Raising a lower bound one operator at a time: 8 electrons in 6 orbitals of N-methylformamide with its C3–O bond stretched to 1.40 Å

N-methylformamide (C₂H₅NO, SMILES CNC=O, with its heavy atoms numbered from the left), with its C3–O bond stretched from 1.21 to 1.40 Å. Its heavy atoms lie in the xy plane. Bond lengths in Å: N–C3 1.34. We keep 8 electrons in 6 localized RHF/6-31G orbitals, and freeze the other 24. Filled in the mean field: 1 = σ(C3–O), 2 = πz(C3–O), 3 = πz(N–C3), 4 = p(O). Empty: 5 = πz*(N–C3–O), 6 = σ*(C3–O).

Let a_p and b_p remove an up and a down electron from orbital p, and E_pq = a_p†a_q + b_p†b_q. Then H = Σ h_pq E_pq + ½ Σ (pq|rs) (E_pq E_rs − δ_qr E_ps) is defined by these rounded integrals, with h_pq = h_qp and (pq|rs) = (qp|rs) = (rs|pq). Any others are set to zero. That can drop small repulsion integrals, apart from their mean field, which we add to h. With that and the rounding, this H is only a model of the active space. Energies are in millihartree.
h11 = −4522, h22 = −3805, h33 = −2643, h44 = −3940, h55 = −2998, h66 = −3485, h14 = −27, h16 = 472, h23 = −27, h25 = −404, h35 = 249, h46 = −20
(11|11) = 771, (11|22) = 576, (11|33) = 298, (11|44) = 591, (11|55) = 494, (11|66) = 703, (22|22) = 610, (22|33) = 253, (22|44) = 602, (22|55) = 428, (22|66) = 564, (33|33) = 583, (33|44) = 232, (33|55) = 396, (33|66) = 303, (44|44) = 736, (44|55) = 393, (44|66) = 585, (55|55) = 509, (55|66) = 496, (66|66) = 688
(12|12) = 52, (13|13) = 3, (14|14) = 45, (15|15) = 24, (16|16) = 189, (23|23) = 11, (24|24) = 30, (25|25) = 115, (26|26) = 28, (35|35) = 84, (36|36) = 4, (45|45) = 8, (46|46) = 28, (56|56) = 33
(11|16) = −51, (11|23) = 10, (11|25) = 46, (11|35) = −79, (11|46) = 3, (22|16) = −115, (22|23) = −14, (22|25) = 126, (22|35) = −63, (22|46) = 2, (33|14) = 12, (33|16) = 51, (33|23) = −5, (33|25) = −61, (33|35) = 102, (33|46) = 4, (44|16) = −165, (44|23) = −21, (44|25) = 149, (44|35) = −53, (44|46) = 3, (55|16) = 46, (55|23) = 21, (55|25) = −37, (55|35) = −47, (55|46) = 2, (66|16) = −60, (66|23) = 7, (66|25) = 52, (66|35) = −77, (66|46) = 3
(12|13) = 5, (12|15) = −6, (12|26) = −14, (12|36) = 10, (12|56) = −34, (13|15) = −8, (13|26) = 6, (13|36) = 3, (13|56) = −8, (14|35) = 4, (14|46) = −27, (15|26) = −21, (15|36) = −7, (15|56) = 16, (16|23) = 29, (16|25) = −115, (16|35) = −11, (23|25) = −28, (23|35) = −19, (24|34) = −3, (24|45) = 14, (25|35) = 2, (26|36) = 2, (34|45) = −2, (36|56) = −11

E₀ is the lowest energy of this finite-basis H for 8 electrons with total spin 0. ⟨H⟩ is linear in the moments γ_pq = ⟨E_pq⟩ and Γ(pq|rs) = ⟨E_pq E_rs⟩ − δ_qr γ_ps, the spin-free one- and two-electron reduced density matrices (RDMs). As H is real, we can take the state to be real, with γ_pq = γ_qp and Γ(pq|rs) = Γ(rs|pq) = Γ(qp|sr). Minimizing ⟨H⟩ over all values of the moments that meet a chosen set of necessary conditions is a semidefinite program, and gives a lower bound (the variational 2-RDM method, or bootstrap).

Our operators are the excitations E_pq, the triplet excitations M_pq = √6 b_p†a_q, the singlet pairs S_pq = b_q a_p + b_p a_q, the triplet pairs T_pq = √6 a_q a_p, the hole pairs S† and T†, and c_p = √2 a_p and c†. The square roots only clear fractions. Averaging a state over all directions of its spin leaves γ and Γ unchanged, so we always do so, for trial states too. Then γ and Γ determine the averages of our operators' products. Normal ordering gives
⟨E_pq†E_rs⟩ = δ_pr γ_qs + Γ(qp|rs)
⟨M_pq†M_rs⟩ = 3δ_pr γ_qs − Γ(qp|rs) − 2Γ(qs|rp)
⟨T_pq†T_rs⟩ = Γ(pr|qs) − Γ(ps|qr)
For holes, add 2δ_pq w_rs + 2δ_rs w_pq − δ_ps w_rq − δ_rq w_ps to each Γ(pq|rs), where w = δ − γ.

The N-representability conditions that we impose are:
- Sum rules, two for the number of electrons and one for the total spin: Σ γ_pp = 8, Σ_r Γ(pq|rr) = 7γ_pq and Σ_r Γ(pr|rq) = −2γ_pq.
- Box bounds: 0 ≤ γ_pp ≤ 2, 0 ≤ Γ(pp|qq) ≤ 4, and any other γ is within ±1 and Γ within ±2.
- ⟨A†A⟩ ≥ 0 for each single operator A above.
- The square O†O has ⟨O†O⟩ ≥ 0 for every real combination O of the operators in a chosen basis, so that their moment matrix ⟨A†B⟩ is positive semidefinite. It has a block for each type of operator, and the constant 1 counts as type E. Complete blocks give the P (S, T), Q (S†, T†) and G (E, M) conditions.

This H is small enough to diagonalize, so we do that first. To make a trial state, we take the main kets of the exact lowest state, and optimize and round their amplitudes. This trial state, which we don't normalize, gives an upper bound. In its kets, pq creates the singlet pair a_p†b_q† + a_q†b_p†, and pp creates a_p†b_p†.
ψ = 200|11 22 33 44⟩ − 29|11 33 44 55⟩ − 17|11 25 33 44⟩ − 16|22 33 44 66⟩ − 14|11 22 44 55⟩ + 10|16 25 33 44⟩ − 5|12 33 44 56⟩ − 4|11 22 33 66⟩ − 4|11 33 44 66⟩ + 4|16 33 44 55⟩ + 4|33 44 55 66⟩ − 3|16 22 33 44⟩ − 2|11 23 44 55⟩ − 2|22 33 44 55⟩ + |16 23 44 55⟩
Its energy is U ≈ −17260.137, and its correlation energy, counted from its first ket, is 66. The orbitals hold 1.97, 1.93, 1.99, 2.00, 0.08 and 0.03 electrons. By the gap we mean U minus the lower bound, and by a gain or loss a rise or fall of the lower bound. We also solve with complete blocks beforehand, and use that bound and E₀ to judge our progress and decide when to stop.

We start from 93 operators, and add 8 by a quick search that, after each solve, takes the candidate with the highest estimated gain per operator. That gives this basis:
Complete blocks: c, c†
Block E: all but E13, E14, E23, E24, E31, E41, E42, E45, E53, E54, E63 and E64
Block M: all but M14, M23, M24, M31, M32, M36, M41, M42, M45, M46, M53, M54, M63 and M64
Block S: all but S13, S14, S23, S24, S35, S36, S45 and S46
Block S†: all but S13†, S14†, S24†, S35†, S36†, S45† and S46†
Block T: T12, T15, T16, T25, T26, T34, T56
Block T†: T12†, T13†, T15†, T16†, T25†, T26†, T34†, T56†
The bound is then −17296.8.

At each step we look for single operators or small groups that would rule out the current minimizer, and shortlist them, mainly by cheap estimates that use ψ. We try each candidate by solving again, and keep the one that raises the bound most per operator. Those that we show or work through are picked afterwards: the winner, and a sample that favours large gains and violations. Choices are made before rounding, and ties or very near ties are broken arbitrarily. Gains, losses and computed bounds follow from the rounded gaps, so a very small gain or loss shows as zero. Moments, matrix entries, weights and other diagnostics are each rounded from unrounded values, so they can disagree in the last digits, or show as zero when small. Numbers are computed in floating point unless they are called proved. Proved bounds are rounded outwards, and the windows between them come from the printed numbers, as do percentages. By the minimizer we mean the optimal moments, taken near their analytic centre if they aren't unique.

The dual solution is a certificate: it writes ⟨H⟩ as the bound plus nonnegative terms, such as weighted squares. A term's slack is its value in ψ, so the slacks add up to the gap and show where the bound, or ψ, falls short. In a tight certificate, an operator's square can therefore have a large weight only if the operator nearly annihilates ψ. A certificate's split into squares isn't unique, so squares that we quote in different places can come from different splits.

Step 1. The gap is 36.7. We try 24 candidates.
Terms with most slack, taking at most one from each block: the square of M13 − 0.28 M15 + 0.21 M56 − 0.16 M62 + … with weight 39 has 8; 4.0(2 − Γ(34|54)) has 8.
As a check, we then solve for each operator not yet in block E, with these gains: E13 → 6.8; E14 → 0.1; E23 → 8.0; E24 → 4.3; E31 → 13.3; E41 → 0.2; E42 → 4.9; E45 → 7.9; E53 → 6.2; E54 → 7.4; E63 → 0.6; E64 → 0.2.
And for each not yet in block M: M14 → 0.1; M23 → 11.6; M24 → 0.0; M31 → 8.6; M32 → 11.7; M36 → 4.1; M41 → 0.4; M42 → 1.0; M45 → 8.0; M46 → 0.1; M53 → 4.3; M54 → 7.5; M63 → 0.8; M64 → 0.0.
And for each not yet in block S: S13 → 0.9; S14 → 0.0; S23 → 0.3; S24 → 0.0; S35 → 8.1; S36 → 3.7; S45 → 0.0; S46 → 0.0.
And for each not yet in block S†: S13† → 6.3; S14† → 0.1; S24† → 4.2; S35† → 18.5; S36† → 5.6; S45† → 0.3; S46† → 0.1.
The best of these is also the best of our candidates. We keep S35†, which puts a singlet pair into πz(N–C3) and πz*(N–C3–O). Since S35† puts an electron into the nearly full πz(N–C3), it nearly annihilates ψ, and its square averages to about 0 there. The new certificate has S35† in the square of S35† + 0.47 S33† − 0.39 S23† + 0.16 S22† + …, with weight 128, and its cross terms with S35† supply −99 of the coefficient −122 of Γ(25|33) in ⟨H⟩.

Step 2. The gap is 18.24. We try 24 candidates.
Slack in each block or other part of the certificate, leaving out any that rounds to zero: single operators 0.1, E 5.2, M 9.9, S 0.3, S† 1.9, T† 0.6, c† 0.2.
The off-diagonal moments that lower the minimizer's energy most, relative to ψ, are γ25 = −0.121 (−0.135 in ψ; coefficient −808 in ⟨H⟩, counting every term with this moment), Γ(13|26) = −0.74 (0.00 in ψ; coefficient 12 in ⟨H⟩), Γ(16|16) = −0.19 (−0.16 in ψ; coefficient 189 in ⟨H⟩) and γ35 = −0.016 (−0.003 in ψ; coefficient 498 in ⟨H⟩).
As a check, we then solve for each operator not yet in block E, with these gains: E13 → 6.59; E14 → 0.00; E23 → 1.96; E24 → 0.05; E31 → 10.54; E41 → 0.08; E42 → 0.34; E45 → 0.00; E53 → 2.81; E54 → 0.00; E63 → 0.36; E64 → 0.20.
And for each not yet in block M: M14 → 0.02; M23 → 4.89; M24 → 0.00; M31 → 7.80; M32 → 8.73; M36 → 2.99; M41 → 0.23; M42 → 0.06; M45 → 0.00; M46 → 0.01; M53 → 1.54; M54 → 0.00; M63 → 0.86; M64 → 0.00.
And for each not yet in block S†: S13† → 5.72; S14† → 0.01; S24† → 0.32; S36† → 8.10; S45† → 0.01; S46† → 0.00.
And for each not yet in block T†: T14† → 0.00; T23† → 0.19; T24† → 0.50; T35† → 1.29; T36† → 9.73; T45† → 0.02; T46† → 0.00.
The best of these is also the best of our candidates. We keep E31, which moves an electron from σ(C3–O) to πz(N–C3). Since E31 puts an electron into the nearly full πz(N–C3), it nearly annihilates ψ, and its square averages to only 0.0094 there. The new certificate has E31 in the square of E56 − 0.69 E21 − 0.64 E31 + 0.09 E51 + …, with weight 70, and its cross terms with E31 supply −8.3 of the coefficient −16 of Γ(13|51) in ⟨H⟩.

If a square averages to −v at the minimizer, forcing it up to zero should raise the bound by about kv²/2, where k is its stiffness. A new operator often gains more than that, since it allows other squares too. One extra solve gives the stiffness of every square: 1/k = gᵀ(∇²Φ)⁻¹g, where g is the gradient of that average with respect to the independent moments, and Φ = −μ Σ log det is the interior-point solver's barrier, summed over the blocks and scalar inequalities, at the central path's point with μ = gap/200.

Step 3. The gap is 7.70. We try 24 candidates, and show 10.
Terms with most slack: the square of E16 + 0.58 E11 + 0.51 E33 − 2.55 + … with weight 272 has 1.1; the square of M11 + 0.94 M16 + 0.9 M66 − 0.7 M35 + … with weight 24 has 0.8.
(a) The minimizer has Γ(16|32) = −0.06 (0.00 in ψ; coefficient 58 in ⟨H⟩). For A = M36, B = M21 and C = M51,
⟨A†A⟩ = 3γ66 − 2Γ(33|66) − Γ(36|63) = 0.03
⟨A†B⟩ = −Γ(12|36) − 2Γ(16|32) = 0.13, ⟨B†B⟩ = 3γ11 − 2Γ(11|22) − Γ(12|21) = 0.21
⟨A†C⟩ = −Γ(15|36) − 2Γ(16|35) = −0.26, ⟨B†C⟩ = −2Γ(11|25) − Γ(12|51) = 0.39, ⟨C†C⟩ = 3γ11 − 2Γ(11|55) − Γ(15|51) = 5.66
So O = A − 0.6B + 0.1C has ⟨O†O⟩ = −0.093, against 0.067 in ψ.
Adding M36 would give the enlarged matrix the lowest eigenvalue −0.080, whose eigenvector's square has stiffness 190, which suggests a gain of 0.61. It gains 1.25.
(b) The minimizer has Γ(35|44) = −0.04 (−0.01 in ψ; coefficient −106 in ⟨H⟩) and Γ(35|35) = −0.19 (−0.13 in ψ; coefficient 84 in ⟨H⟩). For A = E35, B = E11, C = E44 and D = E53,
⟨A†A⟩ = γ55 + Γ(35|53) = 0.0205
⟨A†B⟩ = Γ(11|35) = −0.0217, ⟨B†B⟩ = γ11 + Γ(11|11) = 3.922
⟨A†C⟩ = Γ(35|44) = −0.0429, ⟨B†C⟩ = Γ(11|44) = 3.931, ⟨C†C⟩ = γ44 + Γ(44|44) = 3.992
⟨A†D⟩ = Γ(35|35) = −0.188, ⟨B†D⟩ = Γ(11|35) = −0.022, ⟨C†D⟩ = Γ(35|44) = −0.043, ⟨D†D⟩ = γ33 + Γ(35|53) = 1.90
So O = A − 0.4B + 0.4C + 0.1D has ⟨O†O⟩ = −0.0084, against 0.0086 in ψ.
Adding E53 would give eigenvalue −0.017 and stiffness 4600, so we expect 0.66. It gains 1.56.
Gains from other candidates: E13 → 0.30; E23 → 1.36; E63 → 0.21; M14 → 0.21; M32 → 0.35; M53 → 1.36; S13† → 2.14; T36† → 0.46.
We keep S13†, which puts a singlet pair into σ(C3–O) and πz(N–C3). The new certificate has S13† in the square of S13† + 0.29 S26† + 0.11 S34† − 0.07 S56† + …, with weight 66, and its cross terms with S13† supply 38 of the coefficient 58 of Γ(16|32) in ⟨H⟩.

Step 4. The gap is 5.56. We try 25 candidates, and show 9.
Terms with most slack: the square of E16 + 0.57 E33 − 0.54 E25 − 2.32 + … with weight 356 has 0.9; the square of S13† + 0.28 S26† − 0.08 S56† − 0.07 S15† + … with weight 64 has 0.6.
Off the diagonal, the energy is lowered most by Γ(16|16) = −0.172 (−0.155 in ψ; coefficient 189 in ⟨H⟩), γ35 = −0.008 (−0.003 in ψ; coefficient 498 in ⟨H⟩), Γ(35|35) = −0.156 (−0.131 in ψ; coefficient 84 in ⟨H⟩) and Γ(16|35) = 0.08 (0.00 in ψ; coefficient −22 in ⟨H⟩).
The minimizer has Γ(16|35) = 0.08 (0.00 in ψ; coefficient −22 in ⟨H⟩) and Γ(35|35) = −0.156 (−0.131 in ψ; coefficient 84 in ⟨H⟩). For A = E35, B = E16, C = E53 and D = E61,
⟨A†A⟩ = γ55 + Γ(35|53) = 0.0146
⟨A†B⟩ = Γ(16|53) = −0.0029, ⟨B†B⟩ = γ66 + Γ(16|61) = 0.047
⟨A†C⟩ = Γ(35|35) = −0.156, ⟨B†C⟩ = Γ(16|35) = 0.079, ⟨C†C⟩ = γ33 + Γ(35|53) = 1.91
⟨A†D⟩ = Γ(16|35) = 0.079, ⟨B†D⟩ = Γ(16|16) = −0.172, ⟨C†D⟩ = Γ(16|53) = 0.00, ⟨D†D⟩ = γ11 + Γ(16|61) = 1.98
So O = A − 0.3B + 0.1C − 0.07D has ⟨O†O⟩ = −0.0049, against 0.0079 in ψ.
Adding E53 would give eigenvalue −0.012 and stiffness 5800, so we expect 0.42. It gains 0.74.
Other candidates:
add | lowest eigenvector of the enlarged matrix | eigenvalue −v | eigenvector's square in ψ | k | kv²/2 | gain
E42 | 0.7 E42 + 0.7 E43 + 0.2 E12 − 0.1 E65 + … | −0.020 | 0.0010 | 0.15 | <0.01 | 0.21
M32 | 0.7 M44 − 0.6 M32 − 0.2 M22 − 0.2 M11 + … | −0.030 | 0.0082 | 180 | 0.08 | 0.32
M46 | 0.7 M46 + 0.6 M16 + 0.3 M55 − 0.2 M11 + … | −0.029 | 0.0066 | 0.0044 | <0.01 | 0.00
M53 | 0.8 M35 − 0.6 M16 − 0.2 M55 − 0.08 M53 + … | −0.022 | 0.0077 | 1800 | 0.44 | 0.51
S35 | 0.7 S66 − 0.5 S55 − 0.4 S35 + 0.3 S25 + … | −0.014 | 0.011 | 900 | 0.09 | 0.10
S24† | 0.7 S24† + 0.7 S34† + 0.2 S12† + 0.04 S13† + … | −0.018 | 0.0001 | 0.13 | <0.01 | 0.17
T23† | 0.7 T16† − 0.6 T23† − 0.3 T25† | −0.0076 | 0.0010 | 780 | 0.02 | 0.04
T36† | 0.6 T15† − 0.6 T36† − 0.5 T26† − 0.2 T12† + … | −0.014 | 0.011 | 3200 | 0.31 | 0.58
We keep E53, which moves an electron from πz(N–C3) to πz*(N–C3–O). To see why E35 and E53 go together, note that E35|11 22 44 55⟩ = E53|11 22 33 44⟩. These kets have amplitudes −14 and 200 in ψ, so they cancel in E35 + 0.07 E53. Its square averages to 0.00050 in ψ, against 0.0095 for E35 alone.

Step 5. The gap is 4.82. We try 25 candidates, and show 7.
Slack by part: single operators 0.08, E 2.30, M 0.46, S 0.18, S† 1.09, T† 0.71.
(a) The minimizer has γ55 = 0.091 (0.082 in ψ) and γ23 = 0.011 (0.004 in ψ; coefficient −54 in ⟨H⟩). For A = T15†, B = T36†, C = T26† and D = T56†,
⟨A†A⟩ = 6 − 3γ11 − 3γ55 + Γ(11|55) − Γ(15|51) = 0.065
⟨A†B⟩ = Γ(13|56) − Γ(16|53) = 0.0023, ⟨B†B⟩ = 6 − 3γ33 − 3γ66 + Γ(33|66) − Γ(36|63) = 0.016
⟨A†C⟩ = Γ(12|56) − Γ(16|52) = 0.096, ⟨B†C⟩ = −3γ23 + Γ(23|66) − Γ(26|63) = −0.028, ⟨C†C⟩ = 6 − 3γ22 − 3γ66 + Γ(22|66) − Γ(26|62) = 0.213
⟨A†D⟩ = 3γ16 + Γ(15|56) − Γ(16|55) = −0.12, ⟨B†D⟩ = −3γ35 + Γ(35|66) − Γ(36|65) = −0.01, ⟨C†D⟩ = −3γ25 + Γ(25|66) − Γ(26|65) = 0.42, ⟨D†D⟩ = 6 − 3γ55 − 3γ66 + Γ(55|66) − Γ(56|65) = 5.65
So O = A − 0.8B − 0.7C + 0.07D has ⟨O†O⟩ = −0.019, against 0.023 in ψ.
Adding T36† would give eigenvalue −0.011 and stiffness 4200, so we expect 0.25. It gains 0.44.
(b) The minimizer has Γ(46|64) = −0.037 (−0.031 in ψ; coefficient 28 in ⟨H⟩) and Γ(23|64) = 0.009 (0.000 in ψ; coefficient 0 in ⟨H⟩). For A = E46, B = E32 and C = E23,
⟨A†A⟩ = γ66 + Γ(46|64) = 0.0002
⟨A†B⟩ = Γ(23|46) = −0.0001, ⟨B†B⟩ = γ22 + Γ(23|32) = 0.013
⟨A†C⟩ = Γ(23|64) = 0.0091, ⟨B†C⟩ = Γ(23|23) = 0.021, ⟨C†C⟩ = γ33 + Γ(23|32) = 0.080
So O = A + 0.3B − 0.2C has ⟨O†O⟩ = −0.0017, against 0.0023 in ψ.
Adding E23 would give eigenvalue −0.011 and stiffness 4300, so we expect 0.26. It gains 0.50.
Gains from other candidates: M32 → 0.25; M41 → 0.00; M46 → 0.00; M53 → 0.40; T46† → 0.00.
We keep E23, which moves an electron from πz(N–C3) to πz(C3–O).

Step 6. The gap is 4.32. We try 26 candidates, and show 12.
(a) The minimizer has Γ(24|43) = −0.025 (−0.004 in ψ; coefficient −6 in ⟨H⟩). For A = M44 and B = M23,
⟨A†A⟩ = 3γ44 − 3Γ(44|44) = 0.0007
⟨A†B⟩ = −Γ(23|44) − 2Γ(24|43) = 0.027, ⟨B†B⟩ = 3γ33 − 2Γ(22|33) − Γ(23|32) = 0.22
So O = A − 0.1B has ⟨O†O⟩ = −0.0025, against 0.0022 in ψ.
Adding M23 would give eigenvalue −0.0083 and stiffness 1300, so we expect 0.04. It gains 0.11.
(b) The minimizer has Γ(24|43) = −0.025 (−0.004 in ψ; coefficient −6 in ⟨H⟩). For A = M44 and B = M32,
⟨A†A⟩ = 3γ44 − 3Γ(44|44) = 0.001
⟨A†B⟩ = −Γ(23|44) − 2Γ(24|43) = 0.027, ⟨B†B⟩ = 3γ22 − 2Γ(22|33) − Γ(23|32) = 0.028
So O = A − 0.6B has ⟨O†O⟩ = −0.021, against 0.010 in ψ.
Adding M32 would give eigenvalue −0.023 and stiffness 290, so we expect 0.08. It gains 0.27.
(c) The minimizer has Γ(15|36) = 0.07 (0.00 in ψ; coefficient −14 in ⟨H⟩) and Γ(33|55) = 0.152 (0.144 in ψ). For A = M35, B = M16, C = M53 and D = M61,
⟨A†A⟩ = 3γ55 − 2Γ(33|55) − Γ(35|53) = 0.033
⟨A†B⟩ = −2Γ(13|56) − Γ(16|53) = −0.007, ⟨B†B⟩ = 3γ66 − 2Γ(11|66) − Γ(16|61) = 0.051
⟨A†C⟩ = −3Γ(35|35) = 0.43, ⟨B†C⟩ = −2Γ(15|36) − Γ(16|35) = −0.16, ⟨C†C⟩ = 3γ33 − 2Γ(33|55) − Γ(35|53) = 5.74
⟨A†D⟩ = −2Γ(15|36) − Γ(16|35) = −0.16, ⟨B†D⟩ = −3Γ(16|16) = 0.50, ⟨C†D⟩ = −2Γ(13|56) − Γ(16|53) = −0.01, ⟨D†D⟩ = 3γ11 − 2Γ(11|66) − Γ(16|61) = 5.84
So O = A − 0.8B − 0.1C + 0.1D has ⟨O†O⟩ = −0.031, against 0.016 in ψ.
Adding M53 would give eigenvalue −0.021 and stiffness 1800, so we expect 0.40. It gains 0.51.
Gains from other candidates: E13 → 0.09; E64 → 0.13; M23 and M32 → 0.31; M46 → 0.00; S35 → 0.05; S14† → 0.00; T35† → 0.16; T36† → 0.37; T46† → 0.00.
We keep M53, which moves an electron from πz(N–C3) to πz*(N–C3–O) and flips its spin. Note that M35|11 22 44 55⟩ = −M53|11 22 33 44⟩. These kets have amplitudes −14 and 200 in ψ, so they cancel in M35 − 0.07 M53. Its square averages to 0.0015 in ψ, against 0.028 for M35 alone. The new certificate has M53 in the square of M35 − 0.28 M16 + 0.11 M33 − 0.08 M53 + …, with weight 62, and its cross terms with M53 supply 28 of the coefficient 84 of Γ(35|35) in ⟨H⟩.

Step 7. The gap is 3.81. We try 26 candidates.
Terms with most slack: the square of E16 + 0.59 E33 + 0.56 E55 − 2.38 + … with weight 368 has 0.9; the square of T16† − 0.35 T25† with weight 173 has 0.31; the square of S44† − 0.94 S35† + 0.49 S11† + 0.47 S23† + … with weight 39 has 0.22.
Off the diagonal, the energy is lowered most by Γ(25|44) = −0.281 (−0.270 in ψ; coefficient 298 in ⟨H⟩), Γ(22|25) = −0.171 (−0.163 in ψ; coefficient 252 in ⟨H⟩), Γ(16|16) = −0.165 (−0.155 in ψ; coefficient 189 in ⟨H⟩) and γ16 = −0.0523 (−0.0507 in ψ; coefficient 944 in ⟨H⟩).
As a check, we then solve for each operator not yet in block E, with these gains: E13 → 0.02; E14 → 0.00; E24 → 0.00; E41 → 0.01; E42 → 0.18; E45 → 0.00; E54 → 0.00; E63 → 0.08; E64 → 0.13.
And for each not yet in block M: M14 → 0.00; M23 → 0.09; M24 → 0.00; M31 → 0.00; M32 → 0.22; M36 → 0.01; M41 → 0.00; M42 → 0.00; M45 → 0.00; M46 → 0.00; M54 → 0.00; M63 → 0.01; M64 → 0.00.
And for each not yet in block S: S13 → 0.00; S14 → 0.00; S23 → 0.04; S24 → 0.00; S35 → 0.07; S36 → 0.00; S45 → 0.00; S46 → 0.00.
And for each not yet in block S†: S14† → 0.00; S24† → 0.08; S36† → 0.03; S45† → 0.01; S46† → 0.01.
And for each not yet in block T†: T14† → 0.00; T23† → 0.00; T24† → 0.39; T35† → 0.15; T36† → 0.18; T45† → 0.03; T46† → 0.00.
The best of these is also the best of our candidates. We keep T24†, which puts a triplet pair into πz(C3–O) and p(O).

Step 8. The gap is 3.42. We try 24 candidates, and show 12.
(a) The minimizer has γ14 = 0.008 (0.000 in ψ; coefficient −54 in ⟨H⟩). For A = M44 and B = M41,
⟨A†A⟩ = 3γ44 − 3Γ(44|44) = 0.001
⟨A†B⟩ = 3γ14 − 3Γ(14|44) = 0.013, ⟨B†B⟩ = 3γ11 − 2Γ(11|44) − Γ(14|41) = 0.006
So O = A − 0.8B has ⟨O†O⟩ = −0.016, against 0.0014 in ψ.
Adding M41 would give eigenvalue −0.018 and stiffness 0.0011, so we expect less than 0.01. It gains 0.00. The new minimizer satisfies this square mainly by moving Γ(14|44) from 0.0034 to 0.0077.
(b) The minimizer has γ14 = 0.008 (0.000 in ψ; coefficient −54 in ⟨H⟩) and γ55 = 0.088 (0.082 in ψ). For A = T45†, B = T15†, C = T26† and D = T56†,
⟨A†A⟩ = 6 − 3γ44 − 3γ55 + Γ(44|55) − Γ(45|54) = 0
⟨A†B⟩ = −3γ14 + Γ(14|55) − Γ(15|54) = −0.0074, ⟨B†B⟩ = 6 − 3γ11 − 3γ55 + Γ(11|55) − Γ(15|51) = 0.068
⟨A†C⟩ = Γ(24|65) − Γ(25|64) = −0.003, ⟨B†C⟩ = Γ(12|56) − Γ(16|52) = 0.097, ⟨C†C⟩ = 6 − 3γ22 − 3γ66 + Γ(22|66) − Γ(26|62) = 0.203
⟨A†D⟩ = 3γ46 + Γ(45|56) − Γ(46|55) = −0.057, ⟨B†D⟩ = 3γ16 + Γ(15|56) − Γ(16|55) = −0.12, ⟨C†D⟩ = −3γ25 + Γ(25|66) − Γ(26|65) = 0.42, ⟨D†D⟩ = 6 − 3γ55 − 3γ66 + Γ(55|66) − Γ(56|65) = 5.66
So O = A + 0.8B − 0.5C + 0.06D has ⟨O†O⟩ = −0.015, against 0.010 in ψ.
Adding T45† would give eigenvalue −0.010 and stiffness 0.015, so we expect less than 0.01. It gains 0.11.
(c) The minimizer has γ55 = 0.088 (0.082 in ψ) and γ66 = 0.036 (0.032 in ψ). For A = T35† and B = T16†,
⟨A†A⟩ = 6 − 3γ33 − 3γ55 + Γ(33|55) − Γ(35|53) = 0
⟨A†B⟩ = Γ(13|65) − Γ(15|63) = 0.0059, ⟨B†B⟩ = 6 − 3γ11 − 3γ66 + Γ(11|66) − Γ(16|61) = 0.001
So O = A − 0.9B has ⟨O†O⟩ = −0.010, against 0.0033 in ψ.
Adding T35† would give eigenvalue −0.0055 and stiffness 3300, so we expect 0.05. It gains 0.09.
Gains from other candidates: E13 → 0.03; E42 → 0.00; E64 → 0.10; M32 → 0.10; M46 → 0.00; S35 → 0.06; T23† → 0.01; T36† → 0.05; T46† → 0.00.
We keep T45†, which puts a triplet pair into p(O) and πz*(N–C3–O). The new certificate has T45† in the square of T24† − 0.68 T45† + 0.1 T34† − 0.1 T13†, with weight 31, and its cross terms with T45† supply −128 of the coefficient −808 of γ25 in ⟨H⟩.

With 8 operators added, the bound is −17263.45 and the gap is 3.31. We stop here, because little is left to gain in this way.

To judge what completing one block would gain, we can add up kv²/2 over the negative eigenvectors that it would have at the last minimizer:
block | lowest eigenvalue | Σ kv²/2 | gain
E | −0.047 | <0.01 | 0.22
M | −0.15 | <0.01 | 0.22
S | −0.031 | <0.01 | 0.06
S† | −0.040 | <0.01 | 0.16
T | −0.00065 | <0.01 | 0.00
T† | −0.058 | 0.04 | 0.26
Completing every block, which gives all of P, Q and G, would leave a gap of 2.742. Adding the T1 and T2 conditions as well, ⟨O†O + OO†⟩ ≥ 0 for every cubic O, would leave 0.517.

The sum-of-squares certificate for the conditions that we chose, rounded to rational numbers and verified in exact arithmetic, proves E₀ ≥ −17263.45. These are some of its main squares:
weight | operator | slack
506 | E16 + 0.35 E33 + 0.32 E55 − 1.23 + … | 0.70
104 | E56 − 0.73 E21 − 0.36 E31 + 0.23 E15 + … | 0.37
101 | E25 − 0.6 E55 − 0.57 E33 + 2.3 + … | 0.36
80 | M35 − 0.18 M16 − 0.11 M25 + 0.11 M22 + … | 0.13
68 | S11† + 0.28 S22† + 0.09 S66† + 0.08 S23† + … | 0.05
52 | M66 + 0.93 M55 + 0.87 M11 + 0.68 M22 + … | 0.06
Note that S11†|22 33 44 66⟩ = S66†|11 22 33 44⟩. These kets have amplitudes −16 and 200 in ψ, so they cancel in S11† + 0.08 S66†. Its square averages to 0.0011 in ψ, against 0.026 for S11† alone.

With the trial state, we have proved −17263.45 ≤ E₀ ≤ −17260.13, a window of 3.32, or 5.0% of ψ's correlation energy. Our earlier diagonalization gave E₀ ≈ −17260.49, so the lower bound is off by 2.96 and the upper by 0.36.